Raising a lower bound with T1 and T2 operators, a few at a time: 5 electrons in 5 orbitals of the radical [CH]=CC1CO1 with its C1–C2 bond stretched to 1.85 Å

The radical C₄H₅O (SMILES [CH]=CC1CO1, with its heavy atoms numbered from the left), with its C1–C2 bond stretched from 1.29 to 1.85 Å. Bond lengths in Å: C2–H7 1.08. We keep 5 electrons in 5 localized ROHF/6-31G orbitals of the doublet, and freeze the other 32. Filled in the mean field: 1 = σ(C2–H7), 2 = π(C1–C2). Half filled: 3 = sp(C1). Empty: 4 = π*(C1–C2), 5 = σ*(C2–H7).

Let a_p and b_p remove an up and a down electron from orbital p, and E_pq = a_p†a_q + b_p†b_q. Then H = Σ h_pq E_pq + ½ Σ (pq|rs) (E_pq E_rs − δ_qr E_ps) is defined by these rounded integrals, with h_pq = h_qp and (pq|rs) = (qp|rs) = (rs|pq). Any others are set to zero. That can drop small repulsion integrals, apart from their mean field, which we add to h. With that and the rounding, this H is only a model of the active space. Energies are in millihartree.
h11 = −2335, h22 = −1729, h33 = −1615, h44 = −1655, h55 = −1402, h12 = −1, h13 = 13, h15 = −161, h23 = 3, h24 = 139, h34 = 3, h45 = −1
(11|11) = 697, (11|22) = 350, (11|33) = 229, (11|44) = 365, (11|55) = 644, (22|22) = 390, (22|33) = 360, (22|44) = 410, (22|55) = 339, (33|33) = 588, (33|44) = 401, (33|55) = 226, (44|44) = 448, (44|55) = 354, (55|55) = 647
(12|12) = 22, (14|14) = 26, (15|15) = 157, (23|23) = 17, (24|24) = 150, (25|25) = 12, (34|34) = 23, (35|35) = 2, (45|45) = 16
(11|13) = −14, (11|15) = 13, (11|24) = −132, (11|34) = −2, (11|35) = 2, (22|13) = −2, (22|15) = 66, (22|24) = −11, (22|35) = −2, (33|13) = 5, (33|15) = 30, (33|23) = −3, (33|24) = 121, (33|34) = 3, (33|35) = −13, (44|13) = −2, (44|15) = 76, (44|24) = 3, (44|35) = −4, (55|13) = −12, (55|15) = −15, (55|24) = −124, (55|34) = −2, (55|35) = 4
(12|14) = −24, (12|25) = 14, (12|34) = 4, (12|45) = −16, (13|24) = 6, (14|23) = 2, (14|25) = −15, (14|34) = −4, (14|45) = 18, (15|24) = −41, (15|35) = −3, (23|24) = −2, (23|34) = 17, (24|34) = 2, (24|35) = −6, (25|45) = −14, (34|45) = −3

E₀ is the lowest energy of this finite-basis H for 5 electrons with total spin 1/2. ⟨H⟩ is linear in the moments γ_pq = ⟨E_pq⟩ and Γ(pq|rs) = ⟨E_pq E_rs⟩ − δ_qr γ_ps, the spin-free one- and two-electron reduced density matrices (RDMs). As H is real, we can take the state to be real, with γ_pq = γ_qp and Γ(pq|rs) = Γ(rs|pq) = Γ(qp|sr). Minimizing ⟨H⟩ over all values of the moments that meet a chosen set of necessary conditions is a semidefinite program, and gives a lower bound (the variational 2-RDM method, or bootstrap).

Our operators are the excitations E_pq, the triplet excitations M_pq = √6 b_p†a_q, the singlet pairs S_pq = b_q a_p + b_p a_q, the triplet pairs T_pq = √6 a_q a_p, the hole pairs S† and T†, and c_p = √2 a_p and c†. The square roots only clear fractions. Averaging a state over all directions of its spin leaves γ and Γ unchanged, so we always do so, for trial states too. Then γ and Γ determine the averages of our operators' products, through ⟨a_p†a_q⟩ = γ_pq/2, ⟨a_p†b_r†b_s a_q⟩ = [2Γ(pq|rs) + Γ(ps|rq)]/6 and ⟨a_p†a_r†a_s a_q⟩ = [Γ(pq|rs) − Γ(ps|rq)]/6, and the same with a and b exchanged.

The N-representability conditions that we impose are:
- Sum rules, two for the number of electrons and one for the total spin: Σ γ_pp = 5, Σ_r Γ(pq|rr) = 4γ_pq and Σ Γ(pq|qp) = −4.
- The square O†O has ⟨O†O⟩ ≥ 0 for every real combination O of the operators in a chosen basis, so that their moment matrix ⟨A†B⟩ is positive semidefinite. It has a block for each type of operator, and the constant 1 counts as type E. Complete blocks give the P (S, T), Q (S†, T†) and G (E, M) conditions.

For a cubic operator O, the three-body terms cancel in the anticommutator {O†, O} = O†O + OO†, which we take as its square. So ⟨{O†, O}⟩ ≥ 0 is one more condition on the same moments (Erdahl). Cubic operators in the basis get blocks of their own, with entries ⟨{A†, B}⟩. The blocks Ec and Ma hold the products E_pq c_r (spin 1/2) and M_pq a_r (spin 3/2), and if complete they give the T2 condition. Sc and Ta hold S_pq c_r (spin 1/2) and T_pq a_r (spin 3/2), and give T1. Not all are independent, as S_pq c_r + S_qr c_p + S_rp c_q = 0. As in the T2′ condition, block Ec can also take linear operators L′ and L″, through ⟨(O + L′)†(O + L′) + (O + L″)(O + L″)†⟩ ≥ 0. We still write this as ⟨{O†, O}⟩, counting L′ and L″ among O's terms and marking them, as in c1′ and c1″.

This H is small enough to diagonalize, so we do that first. To make a trial state, we take the main kets of the exact lowest state, and optimize and round their amplitudes. This trial state, which we don't normalize, gives an upper bound. In its kets, pq creates the singlet pair a_p†b_q† + a_q†b_p†, pp creates a_p†b_p†, and a lone p creates a_p†.
ψ = 500|11 22 3⟩ − 194|11 44 3⟩ − 105|11 23 4⟩ − 45|11 24 3⟩ − 44|22 55 3⟩ + 18|44 55 3⟩ − 16|12 45 3⟩ + 9|23 55 4⟩ − 6|22 44 3⟩ + 4|15 44 3⟩ + 4|24 55 3⟩ − 3|12 33 4⟩ + 3|13 22 5⟩ − 3|23 45 1⟩ − 2|12 34 5⟩ + 2|35 44 1⟩
Its energy is U ≈ −6219.567, and its correlation energy, counted from its first ket, is 81. The orbitals hold 1.98, 1.70, 1.00, 0.30 and 0.02 electrons. By the gap we mean U minus the lower bound, and by a gain or loss a rise or fall of the lower bound. We also use E₀ to judge our progress and decide when to stop.

We start with every linear and quadratic operator in the basis. The bound is then −6226.42.

At each step we look for single operators or small groups that would rule out the current minimizer, and shortlist them, mainly by cheap estimates that use ψ. We try each candidate by solving again, and keep the one that raises the bound most per operator. Those that we show or work through are picked afterwards: the winner, and a sample that favours large gains and violations. Choices are made before rounding, and ties or very near ties are broken arbitrarily. Gains, losses and computed bounds follow from the rounded gaps, so a very small gain or loss shows as zero. Moments, matrix entries, weights and other diagnostics are each rounded from unrounded values, so they can disagree in the last digits, or show as zero when small. Numbers are computed in floating point unless they are called proved. Proved bounds are rounded outwards, and the windows between them come from the printed numbers, as do percentages. By the minimizer we mean the optimal moments, taken near their analytic centre if they aren't unique.

In tables, O combines the new operators, and perhaps some already in the basis, so that its square has a negative average at the minimizer.

Steps 1 to 3, showing only what we keep:
step | gap | add | O | ⟨{O†, O}⟩ | in ψ | gain
1 | 6.85 | S22c3, S23c4, S34c2, S44c3 | S23c4 − S34c2 + 0.2 S22c3 − 0.2 S44c3 | −0.47 | 0.012 | 3.12
2 | 3.73 | M11a5, M21a4 | M11a5 + 0.1 M21a4 | −0.0090 | 0.0037 | 0.40
3 | 3.33 | M32a4 | M32a4 | −0.022 | 0.0054 | 0.20

The dual solution is a certificate: it writes ⟨H⟩ as the bound plus nonnegative terms, such as weighted squares. A term's slack is its value in ψ, so the slacks add up to the gap and show where the bound, or ψ, falls short. In a tight certificate, an operator's square can therefore have a large weight only if the operator nearly annihilates ψ. A certificate's split into squares isn't unique, so squares that we quote in different places can come from different splits.

Step 4. The gap is 3.13. We try 50 candidates, and show 6.
Terms with most slack, taking at most one from each block: the square of E14 − 0.96 E12 − 0.91 E45 − 1.09 + … with weight 23 has 0.7; the square of M15 − 0.09 M51 − 0.09 M11 − 0.09 M55 + … with weight 112 has 0.27; the square of M11a5 − 0.3 M32a4 + 0.1 M21a4 with weight 64 has 0.27.
The off-diagonal moments that lower the minimizer's energy most, relative to ψ, are Γ(15|24) = 0.068 (0.046 in ψ; coefficient −82 in ⟨H⟩, counting every term with this moment), Γ(15|15) = −0.182 (−0.175 in ψ; coefficient 157 in ⟨H⟩), Γ(15|44) = −0.013 (−0.007 in ψ; coefficient 152 in ⟨H⟩) and Γ(14|14) = −0.054 (−0.020 in ψ; coefficient 26 in ⟨H⟩).
Gains from some candidates: E31c5 → 0.02; M11a2 → 0.06; S11c5 → 0.12; S22c4 → 0.01; S33c4 → 0.04; S44c2 → 0.03.
A larger group can help where its members can't. So when progress is slow, we may also add many of a block's operators at once, and repeatedly drop those that the certificate needs least. Of the groups along the way that are small enough for one step (never over 14) and keep over 15% of the gain that the pruning starts with, we take the one that gains most per operator. Blocks that are hardly violated or lack fewer than four operators are left out. A dash means that the operators added gain too little to be worth pruning, or that pruning left no such group. In block Ec the pruning starts from only 64 of the missing operators.
block | lowest eigenvalue if complete | missing operators | gain from all | group left by pruning | its gain | per operator
Ec | −0.050 | 135 | 2.93 | E11c2, E12c1, E24c4, E32c3, E33c2, E33c4, E34c3, E41c5, E42c2, c2″, c4″ | 0.19 | 0.017
Ma | −0.041 | 47 | 1.56 | M22a3, M42a5, M43a4, M51a5 | 0.31 | 0.078
Sc | −0.077 | 46 | 2.56 | S11c5, S22c5 | 0.71 | 0.36
Ta | −0.012 | 10 | 0.27 | – | – | –
We keep S11c5 and S22c5.

Step 5. The gap is 2.419. We try 59 candidates, and show 6.
Gains from some candidates: E41c5 → 0.038; M22a3, M22a4 and M23a4 → 0.205; S22c4 → 0.008; S24c1 → 0.019; S25c1 → 0.064; S44c2 → 0.030.
We again add many operators at once and prune them. In block Ec the pruning starts from only 64 of the missing operators.
block | lowest eigenvalue if complete | missing operators | gain from all | group left by pruning | its gain | per operator
Ec | −0.054 | 135 | 2.220 | E11c2, E12c1, E24c4, E32c3, E33c2, E33c4, E34c3, E41c5, E42c2, c2″, c4″ | 0.231 | 0.021
Ma | −0.043 | 47 | 1.144 | M22a3, M23a4 | 0.179 | 0.090
Sc | −0.075 | 44 | 1.854 | S24c1, S33c1, S35c1, S44c1, S44c5, S55c1 | 0.296 | 0.049
Ta | −0.015 | 10 | 0.197 | T12a5, T23a4 | 0.074 | 0.037
We keep M22a3 and M23a4.

Steps 6 and 7, showing only what we keep:
step | gap | add | O | ⟨{O†, O}⟩ | in ψ | gain
6 | 2.240 | M41a4 | M11a5 + 0.3 M22a3 + 0.1 M21a4 − 0.1 M41a4 + 0.04 M23a4 | −0.0015 | 0.0051 | 0.069
7 | 2.171 | S33c4 | S33c4 | −0.028 | 0.0002 | 0.073

If a square averages to −v at the minimizer, forcing it up to zero should raise the bound by about kv²/2, where k is its stiffness. A new operator often gains more than that, since it allows other squares too. One extra solve gives the stiffness of every square: 1/k = gᵀ(∇²Φ)⁻¹g, where g is the gradient of that average with respect to the independent moments, and Φ = −μ Σ log det is the interior-point solver's barrier, summed over the blocks and scalar inequalities, at the central path's point with μ = gap/200.

Step 8. The gap is 2.098. We try 51 candidates, and show 8.
Slack in each block or other part of the certificate, leaving out any that rounds to zero: E 0.81, M 0.22, S 0.16, S† 0.34, Ma 0.47, Sc 0.10.
Terms with most slack: the square of M11a5 + 0.26 M22a3 − 0.17 M32a4 + 0.1 M21a4 + … with weight 111 has 0.5; the square of E55 + 0.99 E11 − 0.71 E24 − 2.89 + … with weight 114 has 0.29.
(a) The minimizer has γ34 = −0.013 (0.000 in ψ; coefficient 6 in ⟨H⟩) and Γ(34|44) = 0.008 (0.000 in ψ; coefficient 0 in ⟨H⟩). For A = S44c2 and B = S34c2,
⟨{A†, A}⟩ = 8 − 4γ22 − 8γ44 + 4Γ(22|44) + 4Γ(44|44) = 0.004
⟨{A†, B}⟩ = −4γ34 + 2Γ(22|34) + 4Γ(34|44) = 0.050, ⟨{B†, B}⟩ = 4 − 2γ22 − 2γ33 − 2γ44 + Γ(22|33) + Γ(22|44) + 2Γ(33|44) + 2Γ(34|43) = 0.16
So O = A − 0.3B has ⟨{O†, O}⟩ = −0.012, against 0.014 in ψ.
Adding S44c2 would give the enlarged matrix the lowest eigenvalue −0.037, whose eigenvector's square has stiffness 52, which suggests a gain of 0.036. It gains 0.031.
(b) The minimizer has Γ(12|45) = 0.051 (0.043 in ψ; coefficient −32 in ⟨H⟩). For A = M11a5, B = M21a4, C = M41a4 and D = M31a3,
⟨{A†, A}⟩ = 3γ11 − 3Γ(11|11) − Γ(11|55) − 2Γ(15|51) = 0.00746
⟨{A†, B}⟩ = −2Γ(12|45) − Γ(15|42) = −0.0756, ⟨{B†, B}⟩ = 3γ22 − 2Γ(11|22) + Γ(11|44) − Γ(12|21) − Γ(14|41) − 2Γ(22|44) − Γ(24|42) = 0.850
⟨{A†, C}⟩ = −2Γ(14|45) − Γ(15|44) = 0.0040, ⟨{B†, C}⟩ = 3γ24 − 2Γ(11|24) − Γ(12|41) − 3Γ(24|44) = 0.026, ⟨{C†, C}⟩ = 3γ44 − Γ(11|44) − 2Γ(14|41) − 3Γ(44|44) = 0.18
⟨{A†, D}⟩ = −2Γ(13|35) − Γ(15|33) = −0.013, ⟨{B†, D}⟩ = −2Γ(23|34) − Γ(24|33) = 0.739, ⟨{C†, D}⟩ = −Γ(33|44) − 2Γ(34|43) = −0.10, ⟨{D†, D}⟩ = 3γ33 − Γ(11|33) − 2Γ(13|31) − 3Γ(33|33) = 3.00
So O = A + 0.11B − 0.05C − 0.03D has ⟨{O†, O}⟩ = −0.00082, against 0.0040 in ψ.
Adding M31a3 would give eigenvalue −0.0014 and stiffness 35000, so we expect 0.034. It gains 0.075.
(c) The minimizer has γ35 = 0.012 (0.000 in ψ; coefficient 0 in ⟨H⟩). For A = T23a4 and B = T24a5,
⟨{A†, A}⟩ = 6 − 3γ22 − 3γ33 − 3γ44 + Γ(22|33) + Γ(22|44) − Γ(23|32) − Γ(24|42) + Γ(33|44) − Γ(34|43) = −0.004
⟨{A†, B}⟩ = 3γ35 − Γ(22|35) + Γ(23|52) + Γ(34|45) − Γ(35|44) = 0.033, ⟨{B†, B}⟩ = 6 − 3γ22 − 3γ44 − 3γ55 + Γ(22|44) + Γ(22|55) − Γ(24|42) − Γ(25|52) + Γ(44|55) − Γ(45|54) = 0.11
So O = A − 0.3B has ⟨{O†, O}⟩ = −0.014, against 0.015 in ψ.
Adding T23a4 and T24a5 would give eigenvalue −0.012 and stiffness 260, so we expect 0.019. They gain 0.022, and separately they gain 0.006 and 0.000.
Gains from other candidates: M53a5 → 0.026; S11c3 → 0.032; S33c2 → 0.032; S45c1 → 0.007; S55c1 → 0.018.
We keep M31a3, which takes two electrons from σ(C2–H7) and sp(C1) and puts one into sp(C1).

Step 9. The gap is 2.023. We try 50 candidates, and show 8.
Off the diagonal, the energy is lowered most by Γ(15|24) = 0.058 (0.046 in ψ; coefficient −82 in ⟨H⟩), Γ(11|24) = 0.0334 (0.0300 in ψ; coefficient −264 in ⟨H⟩) and Γ(15|15) = −0.180 (−0.175 in ψ; coefficient 157 in ⟨H⟩).
The minimizer has γ34 = −0.013 (0.000 in ψ; coefficient 6 in ⟨H⟩) and Γ(34|44) = 0.009 (0.000 in ψ; coefficient 0 in ⟨H⟩). For A = S44c2, B = S34c2 and C = S22c3,
⟨{A†, A}⟩ = 8 − 4γ22 − 8γ44 + 4Γ(22|44) + 4Γ(44|44) = 0.005
⟨{A†, B}⟩ = −4γ34 + 2Γ(22|34) + 4Γ(34|44) = 0.051, ⟨{B†, B}⟩ = 4 − 2γ22 − 2γ33 − 2γ44 + Γ(22|33) + Γ(22|44) + 2Γ(33|44) + 2Γ(34|43) = 0.157
⟨{A†, C}⟩ = −4Γ(24|34) = 0.08, ⟨{B†, C}⟩ = 2γ24 − 2Γ(22|24) − 2Γ(23|34) − 2Γ(24|33) = 0.70, ⟨{C†, C}⟩ = 8 − 8γ22 − 4γ33 + 4Γ(22|22) + 4Γ(22|33) = 3.77
So O = A − 0.7B + 0.1C has ⟨{O†, O}⟩ = −0.034, against 0.016 in ψ.
Adding S44c2 would give eigenvalue −0.038 and stiffness 50, so we expect 0.036. It gains 0.027.
Other candidates:
add | lowest eigenvector of the enlarged matrix | eigenvalue −v | eigenvector's square in ψ | k | kv²/2 | gain
M21a2 | 0.8 M11a5 + 0.5 M22a3 − 0.1 M21a2 + 0.09 M21a4 + … | −0.0023 | 0.0075 | 3100 | 0.008 | 0.065
M22a5, M43a4, M53a5 | 0.7 M53a5 + 0.5 M22a3 + 0.4 M43a4 + 0.3 M22a5 + … | −0.024 | 0.015 | 130 | 0.037 | 0.062
S11c3 | 0.9 S11c5 + 0.4 S23c4 + 0.3 S33c4 − 0.017 S11c3 + … | −0.0011 | 0.0015 | 22000 | 0.013 | 0.041
S22c1 | 0.7 S23c4 − 0.7 S34c2 − 0.2 S44c3 + 0.02 S22c1 + … | −0.0027 | 0.0036 | 7700 | 0.028 | 0.035
S23c5 | 0.8 S11c5 + 0.5 S34c2 + 0.2 S33c4 − 0.08 S23c5 + … | −0.0028 | 0.0036 | 1800 | 0.007 | 0.010
S33c2 | 0.7 S33c2 − 0.5 S23c4 + 0.5 S34c2 + 0.1 S44c3 + … | −0.028 | 0.0016 | 70 | 0.027 | 0.029
T23a4, T24a5 | T23a4 − 0.3 T24a5 | −0.017 | 0.015 | 200 | 0.029 | 0.033
We keep M21a2, which takes two electrons from σ(C2–H7) and π(C1–C2) and puts one into π(C1–C2).

Step 10. The gap is 1.958. We try 64 candidates, and show 10.
(a) The minimizer has Γ(22|35) = 0.021 (0.000 in ψ; coefficient −4 in ⟨H⟩) and Γ(23|52) = 0.011 (0.000 in ψ; coefficient 0 in ⟨H⟩). For A = S23c4, B = S45c2, C = S44c3 and D = S22c3,
⟨{A†, A}⟩ = 4 − 2γ22 − 2γ33 − 2γ44 + 2Γ(22|33) + Γ(22|44) + 2Γ(23|32) + Γ(33|44) = 0.185
⟨{A†, B}⟩ = γ35 − Γ(22|35) − Γ(23|52) − Γ(34|45) − Γ(35|44) = −0.032, ⟨{B†, B}⟩ = 4 − 2γ22 − 2γ44 − 2γ55 + Γ(22|44) + Γ(22|55) + 2Γ(44|55) + 2Γ(45|54) = 0.072
⟨{A†, C}⟩ = 2γ24 − 2Γ(23|34) − 2Γ(24|33) − 2Γ(24|44) = 0.765, ⟨{B†, C}⟩ = 2Γ(23|54) = 0.01, ⟨{C†, C}⟩ = 8 − 4γ33 − 8γ44 + 4Γ(33|44) + 4Γ(44|44) = 3.77
⟨{A†, D}⟩ = 2γ24 − 2Γ(22|24) + 2Γ(23|34) = −0.763, ⟨{B†, D}⟩ = −2Γ(24|35) − 2Γ(25|34) = −0.03, ⟨{C†, D}⟩ = 4Γ(24|24) = −2.55, ⟨{D†, D}⟩ = 8 − 8γ22 − 4γ33 + 4Γ(22|22) + 4Γ(22|33) = 3.78
So O = A + 0.4B − 0.12C + 0.1D has ⟨{O†, O}⟩ = −0.015, against 0.013 in ψ.
Adding S45c2 would give eigenvalue −0.020 and stiffness 75, so we expect 0.015. It gains 0.054.
(b) The minimizer has Γ(23|32) = −0.783 (−0.787 in ψ; coefficient 17 in ⟨H⟩). For A = M22a3, B = M23a4 and C = M42a3,
⟨{A†, A}⟩ = 3γ22 − 3Γ(22|22) − Γ(22|33) − 2Γ(23|32) = 0.0394
⟨{A†, B}⟩ = 3Γ(22|24) + Γ(23|34) − Γ(24|33) = −0.313, ⟨{B†, B}⟩ = 3γ22 − 2Γ(22|33) − 2Γ(22|44) − Γ(23|32) − Γ(24|42) + Γ(33|44) − Γ(34|43) = 2.82
⟨{A†, C}⟩ = 3γ24 − 3Γ(22|24) − Γ(23|34) − 2Γ(24|33) = 0.314, ⟨{B†, C}⟩ = 3Γ(24|24) = −1.91, ⟨{C†, C}⟩ = 3γ44 + Γ(22|33) − 2Γ(22|44) − Γ(23|32) − Γ(24|42) − 2Γ(33|44) − Γ(34|43) = 2.83
So O = A + 0.07B − 0.07C has ⟨{O†, O}⟩ = −0.0020, against 0.0091 in ψ.
Adding M42a3 would give eigenvalue −0.0033 and stiffness 620, so we expect 0.003. It gains 0.030.
(c) The minimizer has Γ(44|55) = 0.021 (0.008 in ψ). For A = E41c5,
⟨{A†, A}⟩ = 2γ44 + Γ(11|55) + 2Γ(14|41) − Γ(44|55) = −0.0062
So O = A has ⟨{O†, O}⟩ = −0.0062, against 0.0033 in ψ.
Adding E41c5 would give eigenvalue −0.0062 and stiffness 690, so we expect 0.013. It gains 0.008.
Gains from other candidates: M53a5 → 0.023; S22c1 → 0.035; S22c4 → 0.007; S33c2 → 0.030; S44c2 → 0.027; S44c5 → 0.008; T23a4 and T24a5 → 0.032.
We keep S45c2, which takes three electrons from π(C1–C2), π*(C1–C2) and σ*(C2–H7).

Step 11. The gap is 1.904. We try 67 candidates, and show 7.
(a) The minimizer has Γ(44|55) = 0.021 (0.008 in ψ). For A = E41c5,
⟨{A†, A}⟩ = 2γ44 + Γ(11|55) + 2Γ(14|41) − Γ(44|55) = −0.0050
So O = A has ⟨{O†, O}⟩ = −0.0050, against 0.0033 in ψ.
Adding E41c5 would give eigenvalue −0.0050 and stiffness 670, so we expect 0.008. It gains 0.004.
(b) The minimizer has Γ(23|34) = −0.372 (−0.366 in ψ; coefficient 34 in ⟨H⟩) and Γ(14|23) = −0.06 (0.00 in ψ; coefficient 4 in ⟨H⟩). For A = S23c4, B = S22c3, C = S44c3 and D = S22c1,
⟨{A†, A}⟩ = 4 − 2γ22 − 2γ33 − 2γ44 + 2Γ(22|33) + Γ(22|44) + 2Γ(23|32) + Γ(33|44) = 0.18442
⟨{A†, B}⟩ = 2γ24 − 2Γ(22|24) + 2Γ(23|34) = −0.7615, ⟨{B†, B}⟩ = 8 − 8γ22 − 4γ33 + 4Γ(22|22) + 4Γ(22|33) = 3.775
⟨{A†, C}⟩ = 2γ24 − 2Γ(23|34) − 2Γ(24|33) − 2Γ(24|44) = 0.7629, ⟨{B†, C}⟩ = 4Γ(24|24) = −2.553, ⟨{C†, C}⟩ = 8 − 4γ33 − 8γ44 + 4Γ(33|44) + 4Γ(44|44) = 3.769
⟨{A†, D}⟩ = 2Γ(14|23) = −0.120, ⟨{B†, D}⟩ = −4γ13 + 4Γ(13|22) = 0.10, ⟨{C†, D}⟩ = 0, ⟨{D†, D}⟩ = 8 − 4γ11 − 8γ22 + 4Γ(11|22) + 4Γ(22|22) = 6.55
So O = A + 0.12B − 0.12C + 0.02D has ⟨{O†, O}⟩ = −0.0010, against 0.0036 in ψ.
Adding S22c1 would give eigenvalue −0.0037 and stiffness 4600, so we expect 0.031. It gains 0.042.
Gains from other candidates: M53a5 → 0.030; S33c2 → 0.031; S44c2 → 0.031; S45c1 → 0.008; T12a5, T14a5 and T23a4 → 0.016.
We keep S22c1, which takes three electrons from σ(C2–H7) and π(C1–C2).

Step 12. The gap is 1.862. We try 63 candidates, and show 6.
Gains from some candidates: E41c5 → 0.011; S11c3 → 0.035; S24c5 → 0.029; S33c2 → 0.035; S33c2 and S35c2 → 0.068; T12a4 and T13a5 → 0.000.
We again add many operators at once and prune them. In block Ec the pruning starts from only 64 of the missing operators.
block | lowest eigenvalue if complete | missing operators | gain from all | group left by pruning | its gain | per operator
Ec | −0.049 | 135 | 1.663 | E11c1, E11c5, E15c1, E21c4, E23c4, E24c1, E24c3, E25c2, E33c1, E35c1, E41c5, E42c1, E45c2, c1′ | 0.236 | 0.017
Ma | −0.043 | 42 | 0.598 | M11a3, M21a3, M21a5, M41a5, M42a3, M43a4, M53a5 | 0.180 | 0.026
Sc | −0.083 | 41 | 1.304 | S11c2, S11c4, S15c2, S15c4, S22c4, S24c5, S35c1, S44c1, S55c1, S55c2, S55c4 | 0.425 | 0.039
Ta | −0.010 | 10 | 0.065 | – | – | –
We keep S11c2, S11c4, S15c2, S15c4, S22c4, S24c5, S35c1, S44c1, S55c1, S55c2 and S55c4.

Step 13. The gap is 1.437. We try 52 candidates, and show 7.
Slack by part: E 0.56, M 0.08, S 0.08, S† 0.18, Ma 0.27, Sc 0.27.
Off the diagonal, the energy is lowered most by Γ(15|24) = 0.056 (0.046 in ψ; coefficient −82 in ⟨H⟩), Γ(15|15) = −0.180 (−0.175 in ψ; coefficient 157 in ⟨H⟩) and Γ(15|44) = −0.0102 (−0.0067 in ψ; coefficient 152 in ⟨H⟩).
add | eigenvector | −v | in ψ | k | kv²/2 | gain
E21c1, E25c1, E41c5 | 0.7 E41c5 + 0.7 E25c1 + 0.07 E21c1 | −0.010 | 0.0020 | 3300 | 0.17 | 0.112
S12c5 | 0.7 S15c2 + 0.5 S12c5 + 0.3 S15c4 − 0.2 S23c4 + … | −0.0021 | 0.00032 | 1800 | 0.004 | 0.010
S33c1 | 0.5 S23c4 − 0.5 S33c1 − 0.5 S34c2 + 0.3 S35c1 + … | −0.0059 | 0.0025 | 320 | 0.006 | 0.027
S33c2 | 0.7 S33c2 + 0.5 S34c2 − 0.5 S23c4 + 0.1 S44c3 + … | −0.020 | 0.0021 | 81 | 0.016 | 0.029
S34c5 | 0.6 S15c2 − 0.5 S23c4 − 0.4 S24c5 − 0.04 S34c5 + … | −0.0027 | 0.0035 | 4700 | 0.017 | 0.080
S44c2 | 0.7 S44c2 − 0.5 S34c2 + 0.5 S23c4 + 0.1 S22c3 + … | −0.019 | 0.0021 | 64 | 0.012 | 0.016
T12a5, T14a5, T23a4 | 0.7 T12a5 + 0.6 T14a5 + 0.4 T23a4 | −0.0081 | 0.0012 | 690 | 0.023 | 0.033
We keep S34c5, which takes three electrons from sp(C1), π*(C1–C2) and σ*(C2–H7).

Step 14. The gap is 1.357. We try 52 candidates, and show 4.
Gains from some candidates: E25c1 and E41c5 → 0.086; S13c5 → 0.019; S33c2 → 0.029; S44c2 → 0.013.
We again add many operators at once and prune them. In block Ec the pruning starts from only 64 of the missing operators.
block | lowest eigenvalue if complete | missing operators | gain from all | group left by pruning | its gain | per operator
Ec | −0.028 | 135 | 1.158 | E25c1, E41c5 | 0.086 | 0.043
Ma | −0.022 | 42 | 0.393 | M11a2, M11a3, M11a4, M12a3, M42a3, M43a4, M53a5 | 0.097 | 0.014
Sc | −0.039 | 29 | 0.799 | S12c5, S13c5, S24c1, S33c2, S34c1 | 0.181 | 0.036
Ta | −0.0090 | 10 | 0.132 | T12a5, T13a5, T14a5, T23a4 | 0.071 | 0.018
We keep E25c1 and E41c5.

Step 15. The gap is 1.271. We try 51 candidates, and show 8.
Terms with most slack: the square of M11a5 − 0.33 M32a4 + 0.29 M22a3 + 0.11 M21a4 + … with weight 49 has 0.23; the square of E11 + 0.98 E55 − 0.85 E24 − 3.32 + … with weight 113 has 0.15; the square of S11c5 + 0.75 S55c1 + 0.74 S23c4 − 0.48 S24c5 + … with weight 28 has 0.11.
add | eigenvector | −v | in ψ | k | kv²/2 | gain
E21c1 | 0.8 E41c5 + 0.6 E25c1 + 0.08 E21c1 | −0.0022 | 0.0020 | 31000 | 0.075 | 0.041
S12c5 | 0.8 S12c5 − 0.4 S15c2 + 0.3 S15c4 − 0.1 S23c4 + … | −0.0046 | 0.0023 | 2200 | 0.023 | 0.049
S13c5 | 0.9 S13c5 − 0.3 S35c1 − 0.1 S23c4 + 0.09 S11c5 + … | −0.014 | 0.0074 | 410 | 0.040 | 0.038
S15c3 | 0.7 S35c1 + 0.7 S15c3 − 0.2 S11c5 + 0.1 S23c4 + … | −0.0063 | 0.0027 | 2400 | 0.048 | 0.038
S24c1 | 0.7 S24c1 − 0.5 S23c4 + 0.4 S34c2 + 0.1 S35c1 + … | −0.011 | 0.0016 | 270 | 0.016 | 0.021
S33c2 | 0.7 S33c2 + 0.5 S34c2 − 0.4 S23c4 + 0.1 S44c3 + … | −0.023 | 0.0033 | 75 | 0.020 | 0.042
S33c5 | 0.8 S33c5 + 0.5 S23c4 − 0.4 S34c2 + 0.1 S22c3 + … | −0.022 | 0.0008 | 66 | 0.016 | 0.020
T12a5, T14a5 | 0.8 T12a5 + 0.6 T14a5 | −0.0049 | 0.00054 | 780 | 0.009 | 0.008
We keep S12c5, which takes three electrons from σ(C2–H7), π(C1–C2) and σ*(C2–H7). To see why S12c5 and S55c4 go together, note that (S12c5)†|12 45 3⟩ = (S55c4)†|11 22 3⟩ and (S12c5)†|23 45 1⟩ = −0.5 (S55c4)†|11 22 3⟩. In ψ, |12 45 3⟩, |23 45 1⟩ and |11 22 3⟩ have amplitudes −16, −3 and 500, so they cancel in the adjoint of S12c5 + 0.029 S55c4. Its square averages to 0.0050 in ψ, against 0.010 for S12c5 alone. The new certificate has S12c5 in the square of S15c2 − 0.88 S15c4 − 0.64 S12c5 + 0.2 S11c5 + …, with weight 13, and its cross terms with S12c5 supply 17 of the coefficient 22 of Γ(12|21) in ⟨H⟩.

Step 16. The gap is 1.222. We try 52 candidates, and show 12.
(a) The minimizer has Γ(12|41) = −0.0124 (−0.0145 in ψ; coefficient −48 in ⟨H⟩) and Γ(11|24) = 0.0317 (0.0300 in ψ; coefficient −264 in ⟨H⟩). For A = S12c5, B = S14c5, C = S11c4 and D = S55c4,
⟨{A†, A}⟩ = 4 − 2γ11 − 2γ22 − 2γ55 + 2Γ(11|22) + Γ(11|55) + 2Γ(12|21) + Γ(22|55) = 0.0150
⟨{A†, B}⟩ = −2γ24 + 2Γ(11|24) + 2Γ(12|41) + Γ(24|55) = 0.0073, ⟨{B†, B}⟩ = 4 − 2γ11 − 2γ44 − 2γ55 + 2Γ(11|44) + Γ(11|55) + 2Γ(14|41) + Γ(44|55) = 0.0043
⟨{A†, C}⟩ = 2Γ(12|45) = 0.103, ⟨{B†, C}⟩ = 2γ15 − 2Γ(11|15) + 2Γ(14|45) = 0.008, ⟨{C†, C}⟩ = 8 − 8γ11 − 4γ44 + 4Γ(11|11) + 4Γ(11|44) = 1.24
⟨{A†, D}⟩ = −2Γ(14|25) − 2Γ(15|24) = −0.223, ⟨{B†, D}⟩ = 2γ15 − 2Γ(14|45) − 2Γ(15|44) − 2Γ(15|55) = −0.002, ⟨{C†, D}⟩ = 4Γ(15|15) = −0.70, ⟨{D†, D}⟩ = 8 − 4γ44 − 8γ55 + 4Γ(44|55) + 4Γ(55|55) = 6.73
So O = A − 0.9B − 0.06C + 0.03D has ⟨{O†, O}⟩ = −0.0064, against 0.0029 in ψ.
Adding S14c5 would give eigenvalue −0.0064 and stiffness 12000, so we expect 0.25. It gains 0.222.
(b) The minimizer has Γ(25|54) = 0.0014 (−0.0009 in ψ; coefficient −28 in ⟨H⟩) and Γ(12|41) = −0.0124 (−0.0145 in ψ; coefficient −48 in ⟨H⟩). For A = E41c5, B = E25c1 and C = E21c1,
⟨{A†, A}⟩ = 2γ44 + Γ(11|55) + 2Γ(14|41) − Γ(44|55) = 0.0052
⟨{A†, B}⟩ = −γ24 − Γ(12|41) − Γ(25|54) = −0.0050, ⟨{B†, B}⟩ = 2γ22 − Γ(11|22) + Γ(11|55) + 2Γ(25|52) = 0.0047
⟨{A†, C}⟩ = −Γ(12|45) − Γ(15|42) = −0.026, ⟨{B†, C}⟩ = Γ(11|15) + Γ(12|25) = −0.011, ⟨{C†, C}⟩ = γ22 + Γ(11|11) − Γ(11|22) = 0.31
So O = A + 0.9B + 0.1C has ⟨{O†, O}⟩ = −0.0041, against 0.0036 in ψ.
Adding E21c1 would give eigenvalue −0.0022 and stiffness 41000, so we expect 0.10. It gains 0.053.
Gains from other candidates: E31c5 → 0.039; M11a2 and M11a4 → 0.118; M21a5 → 0.027; S14c2 → 0.010; S24c1 → 0.032; S33c2 → 0.036; S35c4 → 0.011; S44c2 → 0.017; S45c1 → 0.222; T12a5 and T14a5 → 0.074.
We keep S14c5, which takes three electrons from σ(C2–H7), π*(C1–C2) and σ*(C2–H7). Note that S14c5|12 45 3⟩ = −0.5 S11c2|11 22 3⟩. These kets have amplitudes −16 and 500 in ψ, so they cancel in S14c5 − 0.016 S11c2. Its square averages to 0.0016 in ψ, against 0.0028 for S14c5 alone. The new certificate has S14c5 in the square of S14c5 − 0.83 S12c5 + 0.82 S15c2 + 0.48 S15c4 + …, with weight 23, and its cross terms with S14c5 supply −112 of the coefficient −264 of Γ(11|24) in ⟨H⟩.

Step 17. The gap is 1.000. We try 51 candidates, and show 9.
(a) The minimizer has Γ(13|31) = −0.999 (−0.990 in ψ; coefficient 0 in ⟨H⟩). For A = S13c5,
⟨{A†, A}⟩ = 4 − 2γ11 − 2γ33 − 2γ55 + 2Γ(11|33) + Γ(11|55) + 2Γ(13|31) + Γ(33|55) = −0.012
So O = A has ⟨{O†, O}⟩ = −0.012, against 0.0050 in ψ.
Adding S13c5 would give eigenvalue −0.015 and stiffness 1100, so we expect 0.12. It gains 0.081.
(b) The minimizer has Γ(13|31) = −0.999 (−0.990 in ψ; coefficient 0 in ⟨H⟩). For A = E31c5,
⟨{A†, A}⟩ = 2γ33 + Γ(11|55) + 2Γ(13|31) − Γ(33|55) = −0.011
So O = A has ⟨{O†, O}⟩ = −0.011, against 0.0051 in ψ.
Adding E31c5 would give eigenvalue −0.011 and stiffness 1600, so we expect 0.10. It gains 0.048.
Gains from other candidates: S15c3 → 0.081; S24c1 → 0.037; S24c1, S33c1 and S33c2 → 0.115; S25c3 → 0.011; S33c2 → 0.050; S35c2 → 0.011; T12a5 → 0.033.
We keep S13c5, which takes three electrons from σ(C2–H7), sp(C1) and σ*(C2–H7). Since S13c5 takes an electron from the nearly empty σ*(C2–H7), and its adjoint puts an electron into the nearly full σ(C2–H7), both nearly annihilate ψ, and its square averages to only 0.0050 there. The new certificate has S13c5 in the square of S23c4 − 0.55 S13c5 − 0.45 S34c2 + 0.4 S15c2 + …, with weight 13, and its cross terms with S13c5 supply −14 of the coefficient −32 of Γ(12|54) in ⟨H⟩.

Step 18. The gap is 0.919. We try 51 candidates, and show 6.
Terms with most slack: the square of E11 − 0.97 E24 + 0.97 E55 − 3.59 + … with weight 102 has 0.15; the square of M11a5 − 0.23 M32a4 + 0.15 M22a3 + 0.1 M21a4 + … with weight 32 has 0.11; the square of S11c5 + 0.64 S23c4 − 0.5 S15c2 + 0.41 S55c1 + … with weight 50 has 0.10.
add | eigenvector | −v | in ψ | k | kv²/2 | gain
E13c3 | E13c3 | −0.0012 | 0.00006 | 5400 | 0.004 | 0.007
M21a5 | M21a5 − 0.04 M11a5 + … | −0.0026 | 0.0012 | 8400 | 0.028 | 0.053
S13c4 | 0.5 S33c4 + 0.5 S22c4 + 0.4 S23c4 + 0.1 S13c4 + … | −0.0057 | 0.0074 | 450 | 0.007 | 0.063
S24c1 | 0.7 S24c1 − 0.5 S23c4 + 0.5 S34c2 + 0.1 S35c1 + … | −0.021 | 0.0018 | 84 | 0.019 | 0.040
S33c2 | 0.8 S33c2 + 0.5 S34c2 − 0.4 S23c4 + 0.1 S12c5 + … | −0.015 | 0.0029 | 110 | 0.012 | 0.048
S35c2 | 0.6 S34c2 − 0.4 S12c5 + 0.4 S33c4 + 0.1 S35c2 + … | −0.0022 | 0.0041 | 1100 | 0.003 | 0.012
We keep S13c4, which takes three electrons from σ(C2–H7), sp(C1) and π*(C1–C2).

Step 19. The gap is 0.856. We try 51 candidates, and show 10.
Slack by part: E 0.30, M 0.07, S 0.05, S† 0.04, Ma 0.11, Sc 0.29.
add | eigenvector | −v | in ψ | k | kv²/2 | gain
E13c3 | E13c3 | −0.0012 | 0.00006 | 5600 | 0.004 | 0.007
M13a5 | M11a5 + 0.2 M22a3 − 0.1 M32a4 + 0.015 M13a5 + … | −0.00067 | 0.0038 | 32000 | 0.007 | 0.012
M21a5 | M21a5 + … | −0.0023 | 0.0011 | 13000 | 0.034 | 0.063
S24c1 | 0.7 S24c1 − 0.5 S23c4 + 0.5 S34c2 + 0.1 S35c1 + … | −0.021 | 0.0019 | 110 | 0.024 | 0.063
S25c3 | 0.5 S12c5 + 0.5 S22c4 − 0.3 S14c5 − 0.07 S25c3 + … | −0.0010 | 0.0019 | 8800 | 0.004 | 0.022
S33c2 | 0.8 S33c2 + 0.4 S34c2 − 0.4 S23c4 − 0.09 S22c3 + … | −0.012 | 0.0025 | 110 | 0.008 | 0.061
S33c5 | 0.8 S33c5 + 0.5 S23c4 − 0.4 S34c2 − 0.1 S44c3 + … | −0.027 | 0.0008 | 71 | 0.026 | 0.039
S35c2 | 0.5 S15c4 + 0.5 S12c5 − 0.4 S15c2 − 0.08 S35c2 + … | −0.0013 | 0.0027 | 5100 | 0.004 | 0.020
S44c2 | 0.8 S44c2 − 0.4 S34c2 + 0.4 S23c4 − 0.1 S14c5 + … | −0.011 | 0.0012 | 100 | 0.006 | 0.055
T12a5, T14a5 | 0.8 T12a5 − 0.7 T14a5 | −0.0032 | 0.00006 | 38000 | 0.19 | 0.184
We keep T12a5 and T14a5. Since T12a5 takes an electron from the nearly empty σ*(C2–H7), and its adjoint puts an electron into the nearly full σ(C2–H7), both nearly annihilate ψ, and its square averages to only 0.0003 there. The new certificate has T12a5 in the square of T14a5 − 0.9 T12a5, with weight 67, and its cross terms with T12a5 supply −121 of the coefficient −264 of Γ(11|24) in ⟨H⟩.

Steps 20 to 29, showing only what we keep:
step | gap | add | O | ⟨{O†, O}⟩ | in ψ | gain
20 | 0.672 | S24c1 | S23c4 − S24c1 − 0.13 S44c3 + 0.1 S22c3 | −0.0090 | 0.0063 | 0.059
21 | 0.613 | S33c2 | S33c2 + 0.9 S34c2 − 0.1 S22c3 + 0.1 S44c3 | −0.013 | 0.0015 | 0.035
22 | 0.578 | S35c4 | S15c4 + 0.4 S33c4 + 0.03 S35c4 + 0.03 S55c2 + 0.02 S11c4 − 0.01 S11c2 | −0.00072 | 0.0020 | 0.026
23 | 0.552 | S33c1 | S34c2 + 0.9 S33c1 − 0.1 S22c3 + 0.1 S44c3 | −0.011 | 0.0021 | 0.020
24 | 0.532 | S23c5 | S12c5 − 0.7 S22c4 − 0.12 S23c5 − 0.04 S11c4 − 0.03 S34c5 + 0.02 S55c4 | −0.0011 | 0.0030 | 0.013
25 | 0.519 | S44c2 | S22c4 + 0.8 S44c2 − 0.1 S34c2 − 0.03 S11c4 + 0.03 S13c4 + 0.01 S11c2 | −0.00067 | 0.0020 | 0.010
26 | 0.509 | S44c5 | S24c1 + 0.23 S23c4 + 0.22 S34c2 + 0.16 S22c5 + 0.05 S44c5 − 0.017 S22c1 | −0.00032 | 0.00033 | 0.012
27 | 0.497 | S12c3 | S14c5 − S15c4 − 0.04 S13c4 − 0.02 S11c4 − 0.02 S12c3 | −0.00039 | 0.0013 | 0.012
28 | 0.485 | S25c3 | (no short one found with round coefficients and a sizeable violation) | – | – | 0.012
29 | 0.473 | S14c3 | (no short one found with round coefficients and a sizeable violation) | – | – | 0.007

At step 6 we also tried adding many operators at once and pruning them, but got no better small group. With 47 operators added, the bound is −6220.033 and the gap is 0.466. We stop here to keep the program small.

To judge what completing one block would gain, we can add up kv²/2 over the negative eigenvectors that it would have at the last minimizer:
block | lowest eigenvalue | Σ kv²/2 | gain
Ec | −0.0033 | 0.10 | 0.268
Ma | −0.00070 | 0.024 | 0.042
Sc | −0.0020 | 0.004 | 0.019
Ta | −0.00038 | 0.003 | 0.008
Completing every cubic block would leave a gap of 0.198.

To see which of the first 18 choices still matter, we take each out of the final basis in turn:
operators | gain when added | loss if removed now
S22c3, S23c4, S34c2, S44c3 | 3.12 | 3.52
M11a5, M21a4 | 0.40 | 0.000
M32a4 | 0.20 | 0.000
S11c5, S22c5 | 0.71 | 0.224
M22a3, M23a4 | 0.179 | 0.000
M41a4 | 0.069 | 0.000
S33c4 | 0.073 | 0.010
M31a3 | 0.075 | 0.000
M21a2 | 0.065 | 0.000
S45c2 | 0.054 | 0.002
S22c1 | 0.042 | 0.007
S11c2, S11c4, S15c2, S15c4, S22c4, S24c5, S35c1, S44c1, S55c1, S55c2, S55c4 | 0.425 | 1.014
S34c5 | 0.080 | 0.011
E25c1, E41c5 | 0.086 | 0.000
S12c5 | 0.049 | 0.314
S14c5 | 0.222 | 0.302
S13c5 | 0.081 | 0.129
S13c4 | 0.063 | 0.027

The sum-of-squares certificate for the conditions that we chose, rounded to rational numbers and verified in exact arithmetic, proves E₀ ≥ −6220.033. These are some of its main squares:
weight | operator | slack
248 | E15 − 0.21 E24 + 0.17 E44 − 0.61 + … | 0.034
47 | E24 − 0.67 E11 − 0.66 E55 + 2.56 + … | 0.067
46 | S44 + 0.39 S22 − 0.07 S45 + 0.04 S33 + … | 0.037
94 | S14c5 − 0.86 S12c5 + 0.44 S15c4 − 0.18 S44c2 + … | 0.030
72 | S11c5 − 0.4 S24c1 + 0.26 S55c1 − 0.12 S33c1 + … | 0.017
22 | S24c1 − 0.78 S24c5 + 0.17 S35c1 + 0.16 S22c5 + … | 0.016
Note that S44|11 44 3⟩ = S22|11 22 3⟩. These kets have amplitudes −194 and 500 in ψ, so they cancel in S44 + 0.39 S22. Its square averages to 0.0007 in ψ, against 0.49 for S44 alone.

With the trial state, we have proved −6220.033 ≤ E₀ ≤ −6219.567, a window of 0.466, or 0.58% of ψ's correlation energy. Our earlier diagonalization gave E₀ ≈ −6219.693, so the lower bound is off by 0.340 and the upper by 0.126.